Stability against breakup of charges (−2, −2, +3, −2, +3) of masses (10, 5, 3, 3, 1)

Five point charges move in continuous three-dimensional space, with H = Σ pᵢ²/2mᵢ + Σᵢ<ⱼ qᵢqⱼ/rᵢⱼ and ħ = 1. Particles 1 to 5 have charges −2, −2, +3, −2, +3 and masses 10, 5, 3, 3, 1. E is the bottom of the spectrum, at zero total momentum. Labels such as 13 name groups of particles. Is there a bound state, and by how much?

All bounds are rounded outwards (lower ones down, upper ones up). Percentages come from the printed numbers and, except the first trial function's, are rounded down.

By the HVZ theorem the continuum starts at the lowest breakup into two fragments. A trial energy proves binding only against lower bounds on those. A fragment with no attraction counts as 0, and a pair with attraction −g/r and ν = 1/mᵢ + 1/mⱼ has −g²/(2ν). Triples are bounded below by a verified local energy (Barta) or by their pairs, and quadruples by a splitting into triples. Upper bounds come from Gaussians or from their own breakups. Rounded outwards:
13: g = 6, ν = 13/30, energy [−41.539, −41.538]
15: g = 6, ν = 1.1, energy [−16.364, −16.363]
23: g = 6, ν = 8/15, energy −33.75
25: g = 6, ν = 1.2, energy −15
34: g = 6, ν = 2/3, energy −27
45: g = 6, ν = 4/3, energy −13.5
123: [−51.076, −50.977], at least 22% below its pair 13
125: [−22.136, −22.078], at least 34% below its pair 15
134: [−47.550, −47.452], at least 14% below its pair 13
135: [−41.589, −41.538], not shown to be below its pair 13
145: [−20.883, −20.827], at least 27% below its pair 15
234: [−40.562, −40.455], at least 19% below its pair 23
235: [−33.792, −33.750], not shown to be below its pair 23
245: [−19.601, −19.556], at least 30% below its pair 25
345: [−27.047, −27.000], not shown to be below its pair 34
1234: [−53.735, −50.977]
1235: [−65.146, −56.538]
1245: [−24.542, −22.078]
1345: [−59.637, −55.038]
2345: [−52.541, −47.250]

The breakups are:
fragments | their charges | energy
123 + 45 | −1, +1 | [−64.576, −64.477]
134 + 25 | −1, +1 | [−62.550, −62.452]
245 + 13 | −1, +1 | [−61.140, −61.094]
234 + 15 | −1, +1 | [−56.926, −56.818]
1235 + 4 | +2, −2 | [−65.146, −56.538]
1345 + 2 | +2, −2 | [−59.637, −55.038]
145 + 23 | −1, +1 | [−54.633, −54.577]
1234 + 5 | −3, +3 | [−53.735, −50.977]
125 + 34 | −1, +1 | [−49.136, −49.078]
2345 + 1 | +2, −2 | [−52.541, −47.250]
135 + 24 | +4, −4 | [−41.589, −41.538]
235 + 14 | +4, −4 | [−33.792, −33.750]
345 + 12 | +4, −4 | [−27.047, −27.000]
1245 + 3 | −3, +3 | [−24.542, −22.078]
124 + 35 | −6, +6 | 0
The threshold is in [−65.146, −64.477]. If the lowest breakup has oppositely charged fragments, their 1/r tail binds them. Here every breakup is of that type. So the system is bound whatever a trial function gives.

A first trial function is exp(−Σ aᵢⱼrᵢⱼ²), with a₁₃ = 53, a₁₅ = 0.13, a₂₃ = 0.51, a₂₅ = 6.8, a₃₄ = 3.6, a₄₅ = 0.37 and the rest zero. Its kinetic energy is (3/2)Σaν ≈ (3/2)(53 × 13/30 + 0.13 × 1.1 + 0.51 × 8/15 + 6.8 × 1.2 + 3.6 × 2/3 + 0.37 × 4/3) ≈ 51.7. Each ⟨1/r⟩ is √(8/(πΩ)), where Ω is the pair's resistance in a network of conductances aᵢⱼ: Ω₁₂ = 1.072, Ω₁₃ = 0.01883, Ω₁₄ = 0.2795, Ω₁₅ = 1.078, Ω₂₃ = 1.058, Ω₂₄ = 1.134, Ω₂₅ = 0.1420, Ω₃₄ = 0.2611, Ω₃₅ = 1.064, Ω₄₅ = 1.127. The potential energy is 4 × 1.541 − 6 × 11.63 + 4 × 3.018 − 6 × 1.537 − 6 × 1.551 + 4 × 1.499 − 6 × 4.235 − 6 × 3.123 + 9 × 1.547 − 6 × 1.503 ≈ −103.3. The total, about −51.6, is 21% short of −65.146.

Sums of such Gaussians, with every aᵢⱼ locally optimized as a random search adds terms, under a growing cap on their widths, give in ball arithmetic the upper bounds U. Margins are relative, and rounded down.
Gaussians | U | margin below −65.146 | below −64.477 (no proof) | seconds
1 | −52.8 | −19.0% | −18.2% | 0.02
4 | −60.8 | −6.68% | −5.71% | 0.07
12 | −65.4 | 0.389% | 1.43% | 0.5
35 | −67.524 | 3.65% | 4.72% | 1.6
100 | −68.177 | 4.65% | 5.73% | 4.5
300 | −68.331 | 4.88% | 5.97% | 20

U first passes −65.146 with 12 Gaussians. The system is bound, by at least 3.18. A separate splitting of H into triples gives E ≥ −91.34, so the binding energy is at most 26.9.

In the last trial state (⟨1/r⟩ is rounded so as to raise the energy, and ⟨r⟩ is uncertified):
pairs | qᵢqⱼ | ⟨1/r⟩ | ⟨r⟩ | ⟨r⟩ of the pair alone
12 | +4 | 5.4807 | 0.239 | –
13 | −6 | 12.002 | 0.131 | 0.108
14 | +4 | 3.8137 | 0.350 | –
15 | −6 | 3.9259 | 0.362 | 0.275
23 | −6 | 7.4536 | 0.216 | 0.133
24 | +4 | 3.3226 | 0.385 | –
25 | −6 | 4.2267 | 0.349 | 0.300
34 | −6 | 4.4388 | 0.343 | 0.167
35 | +9 | 3.4420 | 0.380 | –
45 | −6 | 4.3039 | 0.339 | 0.333